Ising network of six spins with a mode that stretches one bond and shortens another

With Pauli matrices X, Y, Z, and no cut-off on the quanta, whose energy is the unit,
H = h + a†a + gV(a + a†), g = 0.4,
h = 0.25(X₁ + X₂ + X₃ + X₄ + X₅ + X₆) + Z₁Z₂ + Z₁Z₆ + Z₂Z₃ + Z₃Z₄ + Z₃Z₅ + Z₃Z₆ + Z₄Z₅,
V = −Z₃Z₅ + Z₄Z₅.
Enclose the lowest energy E.

Bounds are rounded outwards (lower ones down, upper ones up). Gaps come from the printed numbers.

h has the lowest level −5.4278. With |A|² = A†A, dropping |a + gV|² leaves h − 0.16V² ≥ −5.993, where
V² = 2 − 2Z₃Z₄.
The bound ignores the commutators
C = [h, V] = 0.5i(Y₃Z₅ + Z₃Y₅ − Y₄Z₅ − Z₄Y₅),
D = [V, C] = −X₃ − X₄ − 2X₅ + 2Z₃Z₄X₅,
C†C = 1 − 0.5(Y₃Y₄ + Z₃Z₄ − X₃X₅ − X₄X₅).

Eigenstates have ⟨[H, Va]⟩ = ⟨(C − V)a − gV²⟩ = 0. Adding cg times this and its adjoint turns the square into |a + g(1 − c)V − gcC|², and leaves h − g²[(1 + c²)V² − c(1 − c)D + c²C†C]. Its lowest level, a lower bound on E for any c, is at least −5.941 at c = 0.1, −5.927 at 0.15, −5.920 at 0.2, −5.921 at 0.25 and −5.930 at 0.3 (near the best of eleven values tried, 20 ms in all). For c = 0.2 the operator is
h − 0.1664V² + 0.0256D − 0.0064C†C = −0.3392 + 0.25(X₁ + X₂ + X₆) + 0.2244(X₃ + X₄) + 0.1988X₅ + Z₁Z₂ + Z₁Z₆ + Z₂Z₃ + Z₃Z₅ + Z₃Z₆ + Z₄Z₅ + 0.0032(Y₃Y₄ − X₃X₅ − X₄X₅) + 1.336Z₃Z₄ + 0.0512Z₃Z₄X₅.

The adiabatic bound works with the coordinate q = (a + a†)/2 instead. The zero-point energy of an oscillator of frequency κ gives a†a ≥ (1 − κ²)q² − (1 − κ)/2, and what is left can be minimized at each q. The lowest level of h + 0.8qV is concave in q, so it lies above its chords, and its slope is at most 1.6 in size. At q = −1, −0.8, …, 1 it is at least −6.712, −6.405, −6.107, −5.825, −5.58, −5.428, −5.505, −5.766, −6.067, −6.376, −6.69. With κ = 0.35 the worst piece is −5.177 + 1.535q + 0.8775q² − 0.325, at q ≈ −0.875, so E ≥ −6.174. A finer and wider grid gives −6.173 at κ = 0.35, and a coherent state at q = −0.75 gives E ≤ −5.766.

Ritz gives −5.713 with 1 quantum, −5.804 with 2 and −5.8362 with 4. From below, E ≥ x if every 64×64 pivot Fₙ = h + n − x − (n + 1)g²VFₙ₊₁⁻¹V is positive, where a completed square shows Fₙ ≥ n/2 for large n. With that and Ritz at 16 quanta, E is in [−5.8373489, −5.8373488] (70 ms). Relative to the shift from h's level (≈ 0.410) the gaps are 38% (square), 20% (commutator) and 82% (adiabatic).

uncertified means | h | V² | D | C†C
lowest level at c = 0 | −5.38 | 3.81 | 4.24 | 1.65
at c = 0.2 | −5.38 | 3.81 | 4.21 | 1.65
Ritz state, with ⟨a†a⟩ ≈ 0.43 | −5.26 | 3.79 | 2.30 | 1.58

As g varies, with the lower bounds on the left:
g | square | commutator (c) | adiabatic (κ) | E | coherent state
0.1 | −5.458 | −5.454 (0.2) | −5.511 (0.88) | [−5.447, −5.446] | −5.429
0.2 | −5.555 | −5.538 (0.2) | −5.662 (0.7) | [−5.510, −5.509] | −5.445
0.3 | −5.731 | −5.691 (0.2) | −5.882 (0.5) | [−5.634, −5.633] | −5.540
0.4 | −5.993 | −5.920 (0.2) | −6.173 (0.35) | [−5.838, −5.837] | −5.766
0.6 | −6.773 | −6.611 (0.2) | −6.983 (0.15) | [−6.543, −6.542] | −6.525
0.8 | −7.882 | −7.678 (0.1) | −8.106 (0.1) | [−7.633, −7.632] | −7.629